Bazley's bounds for two particles on a 3-sphere, with Rydberg-dressed repulsion

Two spin-½ fermions on the surface of a 3-sphere in ℝ⁴ have H = −½(∇₁² + ∇₂²) + V, with V = 10/(1 + r⁶) along the chord r, for unit radius. E is the second level of symmetry ³P°, whose states are functions of r times z₁ − z₂.

Bounds are rounded outwards (lower ones down, upper ones up). Gaps come from the printed numbers.

Write the state as f(r) times the free state with orbital momenta 0 and 1. On f, H = 3/2 + K + V, and means ⟨…⟩ have the weight r⁴(4 − r²)^(1/2) on [0, 2]. Here Krᵏ = ¼k(k + 6) rᵏ − k(k + 3) rᵏ⁻², so Kr² = −10 + 4r². ⟨Krᵏ⟩ = 0 gives ⟨r²⟩ = 5/2, ⟨r⁴⟩ = 7, ⟨r⁶⟩ = 21, ⟨r⁸⟩ = 66 and ⟨r¹⁰⟩ = 429/2.

K has eigenfunctions f₀ = 1 and f₁ = 1 − (2/5)r², at 0 and 4, and ⟨f₁²⟩ = ⟨1 − (4/5)r² + (4/25)r⁴⟩ = 1 − 2 + 28/25 = 3/25. If P projects on the first n, Schwarz's inequality gives Bazley's V ≥ P(PV⁻¹P)⁻¹P. K plus this smaller operator is an n × n matrix with all other levels untouched, so its levels are lower bounds. V⁻¹ = (1 + r⁶)/10 needs
⟨f₀|1 + r⁶|f₀⟩ = ⟨1 + r⁶⟩ = 1 + 21 = 22
⟨f₀|1 + r⁶|f₁⟩ = ⟨1 − (2/5)r² + r⁶ − (2/5)r⁸⟩ = 1 − 1 + 21 − 132/5 = −27/5
⟨f₁|1 + r⁶|f₁⟩ = ⟨1 − (4/5)r² + (4/25)r⁴ + r⁶ − (4/5)r⁸ + (4/25)r¹⁰⟩ = 66/25.
Normalized, V⁻¹ ≈ [[2.200, −1.559], [−1.559, 2.200]], which is inverted before rounding.
For n = 2, inverting and adding K gives [[0.9129, 0.6468], [0.6468, 4.9129]], with second eigenvalue 2.9129 + √(2² + 0.6468²) ≈ 5.015 < 10, so E − 3/2 ≥ 5.014.

Rayleigh–Ritz in the same functions gives upper bounds. Here are the bounds on E − 3/2, with gaps relative to V's shift of this level, about 2.28.
n | lower | upper | gap
2 | 5.014 | 7.220 | 97%
3 | 6.116 | 6.292 | 7.7%
4 | 6.263 | 6.285 | 0.96%
8 | 6.28093 | 6.28125 | 0.014%
16 | 6.281228146 | 6.281228233 | 3.8×10⁻⁶%
32 | 6.28122823106 | 6.28122823107 | 4.4×10⁻¹⁰%
Altogether 7.78122823106 ≤ E ≤ 7.78122823107.